The mixture A₆B₃ in a three-dimensional trap, with Gaussian forces

Six bosons A of mass 3 and three bosons B of mass 4 move in ℝ³, each with p²/2m + ½mx² (ħ = ω = 1). A pair at distance r has V = −0.5 exp(−r²/4) for AA, V = exp(−r²/4) for AB and V = 0.5 exp(−r²/4) for BB. E is the ground-state energy.

Bounds, including those on the pairs' levels, are rounded outwards (lower ones down, upper ones up). The gap and percentages come from the printed numbers.

The total mass is 18 + 12 = 30. Post's identity makes H − 3/2 a sum of pair terms ½wp² + ½kr² + V, with k = mm′/30 and w = (m + m′)²/(30mm′). Bazley's projection certifies their levels.
pair | number | k | w | √(wk) | first order | level ≥
AA | 15 | 3/10 | 2/15 | 0.2000 | 0.3000 − 0.3968 | −0.1071
AB | 18 | 2/5 | 49/360 | 0.2333 | 0.3500 + 0.8153 | 1.1143
BB | 3 | 8/15 | 2/15 | 0.26667 | 0.4000 + 0.4190 | 0.8119
So E ≥ 1.5 − 15 × 0.1071 + 18 × 1.1143 + 3 × 0.8119 = 22.3866.

The internal kinetic energy of A₆ and B₃ can be reshared, since any normalized mix of pᵢ − P/N, pⱼ − P′/N′ and two species' relative momentum is conjugate to r, with P and P′ their total momenta. A share s from N bosons of total mass M gives like pairs w = 4s/M, and n unlike pairs √w = Σ√(s(N − 1)²/Mn) + √((M + M′)²/30MM′n). A gives 0.92 (was 3/5) to AA and 0.08 (was 2/5) to AB; B gives 0.32 (was 3/5) to AB and 0.68 (was 2/5) to BB (0.30 s to optimize).
pair | w, rounded down | √(wk) | first order | level ≥
AA | 0.92 × 2/9 ≥ 0.20444 | 0.24765 | 0.3715 − 0.3774 | −0.0170
AB | [√(0.08 × 25/324) + √(0.32 × 1/54) + √(5/648)]² ≥ 0.059237 | 0.1539 | 0.2309 + 0.8713 | 1.0537
BB | 0.68 × 1/3 ≥ 0.22666 | 0.34769 | 0.5215 + 0.3987 | 0.9125
Now E ≥ 1.5 − 15 × 0.0170 + 18 × 1.0537 + 3 × 0.9125 = 22.9491.

From above take exp(−½Σar²), with a = 0.41 for AA, 0.19 for AB and 0.48 for BB. A pair has ⟨r²⟩ = (3/2)R and ⟨exp(−r²/4)⟩ = (1 + R/4)^(−3/2), where R is its resistance in a network of conductances a. Modes within A have stiffness 6 × 0.41 + 3 × 0.19 = 3.03 and within B have stiffness 6 × 0.19 + 3 × 0.48 = 2.58. Energies are rounded up.
pair | R | (3/4)a(1/m + 1/m′) | (3/4)kR | ⟨V⟩ | all such pairs
AA | 2/3.03 ≈ 0.66007 | 0.20500 | 0.14852 | −0.39762 | −0.66150
AB | (5/6)/3.03 + (2/3)/2.58 + 1/3.420 ≈ 0.82582 | 0.08313 | 0.24775 | 0.75463 | 19.53918
BB | 2/2.58 ≈ 0.77519 | 0.18000 | 0.31008 | 0.38334 | 2.62026
With the centre of mass, E ≤ 22.9980.

So 22.9491 ≤ E ≤ 22.9980. The gap 0.0489 is 0.24% of the trial state's Σ|⟨V⟩| = 20.7, and resharing closed 92% of Post's. Gaussians of the unrounded widths overshoot the reshared levels by totals of 0.0029 for AA, 0.0446 for AB and 0.0007 for BB, leaving 0.0007 for the trial state's extra kinetic energy and rounding. Repulsion wins, as E is above the free 13.5.

Changing only AB gives:
V for AB | A's share to AB | Post | reshared | upper
−exp(−r²/4) | 0.45 | −6.527 | −6.409 | −6.402
0.5 exp(−r²/4) | 0.19 | 15.778 | 15.990 | 15.998
2 exp(−r²/4) | 0.071 | 32.635 | 33.395 | 34.989